Barta bounds for the 1sσ level of OH⁸⁺ at R = 0.6

An electron in ℝ³ has H = −½Δ − 8/r_A − 1/r_B in atomic units, with A and B fixed 0.6 apart. With ξ = (r_A+r_B)/0.6 and η = (r_B−r_A)/0.6, 1sσ is f(ξ)g(η), where f has no node and g has no node. We enclose its energy E without any integral.

Bounds are rounded outwards (lower ones down, upper ones up). Gaps come from the printed bounds.

The atomic ψ = exp(−8r_A) has Hψ/ψ = −32 − 1/r_B, which has no floor. With both cusps, exp(−8r_A − r_B) has Hψ/ψ = −65/2 − 8cos θ, where AB subtends θ at the electron, so −81/2 ≤ E ≤ −49/2.

For E = −(50/9)p², 2r_Ar_B(H−E) acts on fg as the sum of
X = −(ξ²−1)∂² − 2ξ∂ + p²(ξ²−1) − 5.4ξ and Y = −(1−η²)∂² + 2η∂ + p²(1−η²) − 4.2η.
X's lowest eigenvalue α and Y's lowest β grow with p and cancel at 1sσ, so α + β ≥ 0 at some p proves E ≥ −(50/9)p². By Barta's inequality they lie within the ranges of Xf/f and Yg/g for positive trial functions.

From below, take p = 2.49, t = (ξ−1)/(ξ+1) in [0,1), and f = (ξ+1)^(0.09) e^(−2.49ξ). Then Xf/f has the term (4.98×1.09 − 5.4)ξ ≥ 0.0282, and the rest is −0.538 − 0.008t, which runs from −0.538 at t = 0 to −0.546 at 1. Adding the ξ term's 0.0282, α ≥ −0.52.
Put g = exp(∫v dη) with v = 2.1 + 0.3η. Then Yg/g = 6.200 − 4.2η − 6.200η² − (1−η²)(4.71 + 1.26η + 0.09η²) + 2η(2.1 + 0.3η)
= 1.490 − 1.26η − 0.980η² + 1.26η³ + 0.09η⁴,
whose turning and end values are 0.600 at η = −1, 1.760 at −0.38, 0.532 at 0.85 and 0.600 at 1. So β ≥ 0.53, α + β ≥ 0.01, and E ≥ −(50/9)(2.49)² ≥ −34.45. Here and below, coefficients are shown rounded, but each step and value uses the exact ones.

From above, take p = 2.45, and f = (ξ+1)^(0.1) e^(−2.45ξ). Then Xf/f has the term (4.9×1.1 − 5.4)ξ ≤ −0.01, and the rest is −0.59 − 0.01t, which runs from −0.5900 at t = 0 to −0.6000 at 1. Adding the ξ term's −0.01, α ≤ −0.600.
Put g = exp(∫v dη) with v = 2.34 + 0.04η. Then Yg/g = 6.0025 − 4.2η − 6.0025η² − (1−η²)(5.5156 + 0.1872η + 0.0016η²) + 2η(2.34 + 0.04η)
= 0.4869 + 0.2928η − 0.4085η² + 0.1872η³ + 0.0016η⁴,
whose turning and end values are −0.4000 at η = −1, 0.5563 at 0.66, 0.5562 at 0.78 and 0.5600 at 1. So β ≤ 0.560, α + β ≤ −0.04, and E ≤ −(50/9)(2.45)² ≤ −33.34.

At p = 2.49, β's floor 0.53 becomes −3.60 without the coefficient 2.1 and 0.00 without the coefficient 0.3. Without (ξ+1)^(0.09), Xf/f would fall like −0.42ξ and give no bound.

Tuning p and the polynomials in the two exponents, of the listed degrees in t and η, gives these bounds on E. It starts from a fit to the finite-difference results below. The slack is how far the floors lie under α and β at the true p.
degrees | lower | upper | gap/(−E) | slack under α, β | time
0, 0 | −122 | −8 | 339% | 0.009, 5 | 5 ms
0, 1 | −40.6 | −33.5 | 21% | 0.009, 0.6 | 50 ms
1, 2 | −34.22 | −33.64 | 1.7% | 5×10⁻⁵, 0.08 | 0.1 s
1, 3 | −33.759 | −33.664 | 0.28% | 5×10⁻⁵, 0.01 | 0.1 s
2, 4 | −33.686 | −33.668 | 0.053% | <10⁻⁶, 0.002 | 0.1 s
3, 6 | −33.67167 | −33.67066 | 0.0030% | <10⁻⁶, 9×10⁻⁵ | 0.2 s
4, 8 | −33.671036 | −33.671016 | 5.9×10⁻⁵% | <10⁻⁶, 1×10⁻⁶ | 0.2 s

Finite differences, uncertified, give E ≈ −33.6710 and α = −β ≈ −0.5738. At degree 2, the best Yg/g touches its floor at −1.00 (weight 0.08) and 0.83 (weight 0.92), the weights being the Lagrange multipliers of the search for the highest floor. As a distribution these have ⟨η⟩ = 0.68 and ⟨η²⟩ = 0.71, against the true 0.79 and 0.67.